The best order of 5 unequal inverse-square repellers in a linear harmonic trap

5 classical particles move on the x axis: 3 of kind A (charge q = 2, trap energy x²), 1 of kind B (charge q = 3, trap energy 1.5x²) and 1 of kind C (charge q = 6, trap energy 3x²). A pair at distance r adds qq′/r². Find the order in the ground state, and enclose its energy E₀.

Bounds, including the cost of other orders, are rounded outwards (lower ones down, upper ones up), and the closest rival's energy down and its slack up. Percentages come from the printed bounds.

Clusters first. Write each trap energy as kx²/2. The k total 15, so Lagrange's identity bounds the trap energy below by Σ_pairs kk′r²/30, and each pair can be minimized alone.
pair | number | energy | best r | minimum
AA | 3 | (2/15)r² + 4/r² | 2.34 | 1.4606
AB | 3 | (1/5)r² + 6/r² | 2.34 | 2.1909
AC | 3 | (2/5)r² + 12/r² | 2.34 | 4.3818
BC | 1 | (3/5)r² + 18/r² | 2.34 | 6.5727
So E₀ ≥ 30.67. The sum of a triple's three such pair energies has the minimum (certified as below) AAA 5.367 (×1), ABA 6.967 (×3), ACA 11.547 (×3), ACB 15.046 (×3). Each pair lies in 3 triples, and dividing the total by 3 gives E₀ ≥ 35.34. The 5 clusters of 4, divided by 3, give 40.46.

In a fixed order each pair energy is convex in x′ − x, so it lies above its tangent at trial positions, a constant force 2qq′/r³. The particles then decouple. With G the net force on one from the others, minimizing kx²/2 − Gx gives E ≥ E_trial − Σ (kx − G)²/(2k) for that whole order. Take AACBA at −2.88, −1.66, −0.16, 1.46, 2.83. For each later particle, a row gives the distance, the pair energy and the force on that particle.
A₁ | 1.22, 2.6874, 4.406 | 2.72, 1.622, 1.193 | 4.34, 0.3185, 0.147 | 5.71, 0.1227, 0.043
A₂ | 1.5, 5.3333, 7.111 | 3.12, 0.6164, 0.395 | 4.49, 0.1984, 0.088
C₃ | 1.62, 6.8587, 8.468 | 2.99, 1.3423, 0.898
B₄ | 1.37, 3.1968, 4.667
particle | G | kx | slack
A₁ | −5.789 | −5.76 | 0.000210
A₂ | −3.188 | −3.32 | 0.00436
C₃ | −1.062 | −0.96 | 0.000867
B₄ | 4.343 | 4.38 | 0.000228
A₅ | 5.696 | 5.66 | 0.000324
The rows' pair energies sum to 4.7506 + 6.1481 + 8.201 + 3.1968, and the trap adds 22.3331. The minimum for AACBA is therefore in [44.6236, 44.6297].

trial for AACBA | lower | upper | gap/E₀
equal spacing 1.4 from −2.9, matched to the equilibrium | 35 | 46 | 25%
equilibrium rounded to 0.1 | 43.5 | 44.8 | 2.9%
equilibrium rounded to 0.01 | 44.6236 | 44.6297 | 0.014%
equilibrium rounded to 0.001 | 44.6291970 | 44.6292008 | 8.5×10⁻⁶%
Measured from the final upper bound, the cluster bounds leave 31%, 21% and 9.3%.

The closest rival, AACAB, taken at −2.89, −1.67, −0.18, 1.27, 2.56, has the unbalanced forces −0.017, 0.017, −0.081, 0.168, −0.107, so it can't go below its energy less its slack, 45.349 − 0.010 = 45.339. Certifying all 10 orders (up to reflection) at their equilibria, in interval arithmetic, took 0.02 s.
rank | order | spacings | E, at least
1 | AACBA | 1.22, 1.49, 1.62, 1.37 | 44.6291992
2 | AACAB | 1.22, 1.49, 1.45, 1.28 | 45.349
3 | AABCA | 1.20, 1.20, 1.57, 1.70 | 45.381
4 | ABACA | 1.35, 1.17, 1.41, 1.69 | 45.628
5 | AAACB | 1.19, 1.06, 1.41, 1.76 | 45.95
6 | ACAAB | 1.69, 1.40, 1.03, 1.25 | 46.52
7 | AABAC | 1.18, 1.17, 1.13, 1.42 | 48.20
8 | AAABC | 1.18, 1.04, 1.13, 1.58 | 48.29
9 | ABAAC | 1.33, 1.14, 1.00, 1.41 | 48.62
10 | BAAAC | 1.23, 1.01, 0.99, 1.41 | 49.58
The first equilibrium's energy is at most 44.6291993. So 44.6291992 ≤ E₀ ≤ 44.6291993, and the ground state is AACBA. Any inequivalent order costs at least 0.71 more, about 1.6% of E₀.